The magnetization curve of the spin-(½, 3/2, 3/2) Heisenberg twisted AB₂ chain

Each cell n ∈ ℤ has spins aₙ, bₙ and cₙ of lengths ½, 3/2 and 3/2 (ħ = 1), and

H = H₀ − h Sᶻ_total, with H₀ = Σₙ [aₙ·bₙ + cₙ·aₙ₊₁ + 0.75 (aₙ·cₙ + bₙ·aₙ₊₁)].

Bound M, the ground state's Sᶻ per cell, for h ≥ 0.

Bounds on energies, M and h are rounded outwards (lower ones down, upper ones up). Widths come from the printed bounds.

Let e(h) be the ground-state energy per cell. At h = 4.5, the translates of

K = 0.8 a₁·b₁ + 0.2 a₂·b₂ + c₁·a₂ + 0.75 a₁·c₁ + 0.75 b₁·a₂ − 2.5 aᶻ₁ − 2 aᶻ₂ − 4.3 bᶻ₁ − 0.2 bᶻ₂ − 4.5 cᶻ₁

add up to H. The lowest sectors of K begin at −13.766 for total Sᶻ = 3/2 (38 states), −14.059 for 5/2 (25), −14.334 for 7/2 (13) and −14.3525 for 9/2 (5). So e(4.5) ≥ −14.353.

Below, L ≤ e comes in the same way from clusters of up to seven spins, with optimized weights. These are separate certificates, which are not printed, and L(4.5) = −14.3082 improves on the bound from K. A matrix-product state with ⟨H₀⟩ ≤ ε and magnetization m (both rounded safely) gives e ≤ U = ε − hm, rounded up. Reversing all spins shows that M ≥ 0 for h > 0. A ground state at h is a trial state at h′, so (h′ − h)M ≤ U(h) − L(h′), and the best h′ on each side gives the last column. A cluster certificate proves M = 3.5 for h > 6.126.

h | ε | m | U | L | proved M
0 | −3.0564 | 2.5 | −3.0564 | −3.071 | within ±2.51
0.5 | −3.0564 | 2.5 | −4.3064 | −4.3127 | 2.470 to 2.501
1 | −3.0564 | 2.5 | −5.5564 | −5.5602 | 2.487 to 2.501
1.5 | −3.0564 | 2.5 | −6.8064 | −6.809 | 2.4937 to 2.5006
2 | −3.0564 | 2.5 | −8.0564 | −8.0584 | 2.4962 to 2.5007
2.5 | −3.0564 | 2.5 | −9.3064 | −9.308 | 2.4974 to 2.5009
3 | −3.0564 | 2.5 | −10.5564 | −10.5578 | 2.4982 to 2.5012
3.5 | −3.0564 | 2.5 | −11.8064 | −11.8077 | 2.4987 to 2.5018
4 | −3.0564 | 2.5 | −13.0564 | −13.0578 | 2.4990 to 2.5033
4.5 | −3.0564 | 2.5 | −14.3064 | −14.3082 | 2.4992 to 2.5066
5 | −3.0564 | 2.5 | −15.5564 | −15.5597 | 2.49 to 2.71
5.5 | −1.1249 | 2.864 | −16.8769 | −16.907 | 2.63 to 3.09
6 | 1.0419 | 3.2397 | −18.3963 | −18.419 | 2.97 to 3.46
6.5 | 2.625 | 3.5 | −20.125 | −20.125 | 3.5

The trial energy −3.0564 − 2.5h exceeds L(0.5) by at most 0.0063 and L(4.5) by at most 0.0018, so 2.5 − 0.0063/(h − 0.5) ≤ M ≤ 2.5 + 0.0018/(4.5 − h) in between. For 1.25 ≤ h ≤ 3.75, this keeps M within 2.491 to 2.503, where 5/2 is 5/7 of saturation. The trial state at h = 0 has, averaged over n, ⟨aᶻₙ⟩ = −0.423, ⟨bᶻₙ⟩ = 1.461, ⟨cᶻₙ⟩ = 1.461, ⟨aₙ·bₙ⟩ = −0.907, ⟨cₙ·aₙ₊₁⟩ = −0.907, ⟨aₙ·cₙ⟩ = −0.829 and ⟨bₙ·aₙ₊₁⟩ = −0.829.

At h = 2.5, the rows 1 and 4.5 give (−5.5602 + 9.3064)/1.5 ≤ M ≤ (−9.3064 + 14.3082)/2. That interval depends on the cluster (a run of sites in the order a₁, b₁, c₁, a₂, …) as follows. The row a₁…b₂ beats the −14.353 of K on the same cluster, because K has simple weights in place of the optimal ones.

best of up to three clusters of each length, by the sum of both L | L(1) | L(4.5) | M(2.5) | width, as a part of saturation | time
a₁…a₂ | −5.877 | −14.356 | 2.28 to 2.53 | 7.1% | 0.05 s
a₁…b₂ | −5.734 | −14.335 | 2.38 to 2.52 | 4.0% | 0.1 s
a₁…c₂ | −5.572 | −14.322 | 2.489 to 2.508 | 0.54% | 0.2 s
first table (up to 7 spins) | −5.5602 | −14.3082 | 2.4974 to 2.5009 | 0.10% | 0.5 s

The rounded table can't prove an exactly flat plateau, but it limits how wide one can be. A state of magnetization M has ⟨H₀⟩ ≥ L + hM for every row of the first table. To be a ground state it must lie at or below every trial energy, which is possible only between the fields listed here for chosen values of M.

M | ⟨H₀⟩ ≥ | lowest h | highest h
1/2 | −3.071 | 0 | (−3.0564 + 3.071)/(2.5 − 0.5) ≤ 0.01
3/2 | −3.071 | 0 | (−3.0564 + 3.071)/(2.5 − 1.5) ≤ 0.02
5/2 | −3.0577 | 0 | (−1.1249 + 3.0577)/(2.864 − 2.5) ≤ 5.31